Anisotropic two-photon Rabi model: which of two sectors lies lower

A doublet (σz = ±1, σ₊ = σ₋† = |↑⟩⟨↓|) couples to an untruncated oscillator a. In units of a's quantum,
H = a†a + 0.25σz + 0.1(a²σ₊ + a†²σ₋) + 0.25(a†²σ₊ + a²σ₋).
E₁ is the lowest energy among the states that H connects to |0,↓⟩ (no quanta), and E₂ the same for |0,↑⟩. Enclose E₂ − E₁.

Bounds are rounded outwards (lower ones down, upper ones up), and pivots are rounded down. Gaps come from the printed numbers.

First sector. a²σ₊ annihilates |0,↓⟩, and a†²σ₊ and a†²σ₋ alternately generate |0,↓⟩, |2,↑⟩, |4,↓⟩, |6,↑⟩, |8,↓⟩, …. In this chain d(n) = ⟨n|H|n⟩ and β(n) = ⟨n−1|H|n⟩², counting sites from 0.
|4j,↓⟩: d(2j) = 4j − 0.25, β(2j) = 0.01(4j)(4j−1).
|4j+2,↑⟩: d(2j+1) = (4j+2) + 0.25 = 4j + 2.25, β(2j+1) = 0.0625(4j+2)(4j+1).
Thus d = −0.25, 2.25, 3.75, 6.25, 7.75, 10.25, 11.75, 14.25, … and β = 0, 0.125, 0.12, 1.875, 0.56, 5.625, 1.32, 11.375, ….

Second sector. a²σ₋ annihilates |0,↑⟩, and a†²σ₋ and a†²σ₊ alternately generate |0,↑⟩, |2,↓⟩, |4,↑⟩, |6,↓⟩, |8,↑⟩, ….
|4j,↑⟩: d(2j) = 4j + 0.25, β(2j) = 0.0625(4j)(4j−1).
|4j+2,↓⟩: d(2j+1) = (4j+2) − 0.25 = 4j + 1.75, β(2j+1) = 0.01(4j+2)(4j+1).
Thus d = 0.25, 1.75, 4.25, 5.75, 8.25, 9.75, 12.25, 13.75, … and β = 0, 0.02, 0.75, 0.3, 3.5, 0.9, 8.25, 1.82, ….

In the first sector, ψ = (20, −3) has Σψ² = 409 and Σdψ² = −100 + 20.25 = −79.75, and the links subtract 2(60√0.125) ≥ 42.42, so ⟨H⟩ ≤ (−79.75 − 42.42)/409 ≤ −0.298. For any weight q > 0, a link can lower the energy by at most qψ(n)² + (β/q)ψ(n−1)², by a completed square. So H ≥ diag R, with R(n) = d(n) − q(n) − β(n+1)/q(n+1) and q(0) = 0. In the second sector, q(2j) = 0.625(4j) and q(2j+1) = 0.625(4j+2) give
R(2j) = 4j + 0.25 − 0.625(4j) − 0.016(4j+1) = 1.436j + 0.234,
R(2j+1) = 4j + 1.75 − 0.625(4j+2) − 0.1(4j+3) = 1.1j + 0.2.
Beyond site 3, R(n) ≥ R(5) = 2.4 ≥ x = 0.233, so there the pivots of H − x, eliminated inwards by p(n) = d(n) − x − β(n+1)/p(n+1), are at least q(n). From q(4) = 5, rounding down:
p(3): 5.517 − 3.5/5 → 4.817
p(2): 4.017 − 0.3/4.817 → 3.954
p(1): 1.517 − 0.75/3.954 → 1.327
p(0): 0.017 − 0.02/1.327 → 0.001
All are positive, so E₂ ≥ 0.233 > −0.298 ≥ E₁.

Conversely, for E₂, ψ = (50, −5, 1) has Σψ² = 2526 and Σdψ² = 625 + 43.75 + 4.25 = 673, and the links subtract 2(250√0.02 + 5√0.75) ≥ 79.3, so ⟨H⟩ ≤ (673 − 79.3)/2526 ≤ 0.236. For E₁, q(2j) = 0.625(4j) and q(2j+1) = 0.625(4j+2) give
R(2j) = 4j − 0.25 − 0.625(4j) − 0.1(4j+1) = 1.1j − 0.35,
R(2j+1) = 4j + 2.25 − 0.625(4j+2) − 0.016(4j+3) = 1.436j + 0.952.
Beyond site 3, R(n) ≥ R(4) = 1.85 ≥ x = −0.301, and from q(4) = 5:
p(3): 6.551 − 0.56/5 → 6.439
p(2): 4.051 − 1.875/6.439 → 3.759
p(1): 2.551 − 0.12/3.759 → 2.519
p(0): 0.051 − 0.125/2.519 → 0.001
Hence 0.531 ≤ E₂ − E₁ ≤ 0.236 + 0.301 = 0.537.

With more digits, and the two gaps' sum relative to the splitting of about 0.535:
last site kept | E₁ | E₂ | both gaps/splitting | decided | time
1 | [−0.29997, −0.29903] | [0.2335, 0.2368] | 0.0079 | yes | 6 ms
2 | [−0.299685, −0.299603] | [0.234900, 0.234943] | 2.3e-4 | yes | 9 ms
3 | [−0.29964811, −0.29964728] | [0.2349096, 0.2349140] | 9.8e-6 | yes | 6 ms
So 0.5345568 ≤ E₂ − E₁ ≤ 0.5345622 from the last row, against 0.5 without the coupling. The last row's upper states have ⟨a†a⟩ ≈ 0.0394 and ⟨σz⟩ ≈ −0.961, against ⟨a†a⟩ ≈ 0.0247 and ⟨σz⟩ ≈ 0.977 (uncertified).

With the couplings scaled by λ:
λ | E₂ − E₁
0.25 | [0.502, 0.503]
0.5 | [0.509, 0.510]
0.75 | [0.519, 0.520]
1 | [0.534, 0.535]
1.25 | [0.551, 0.552]
1.5 | [0.570, 0.571]
2 | [0.597, 0.598]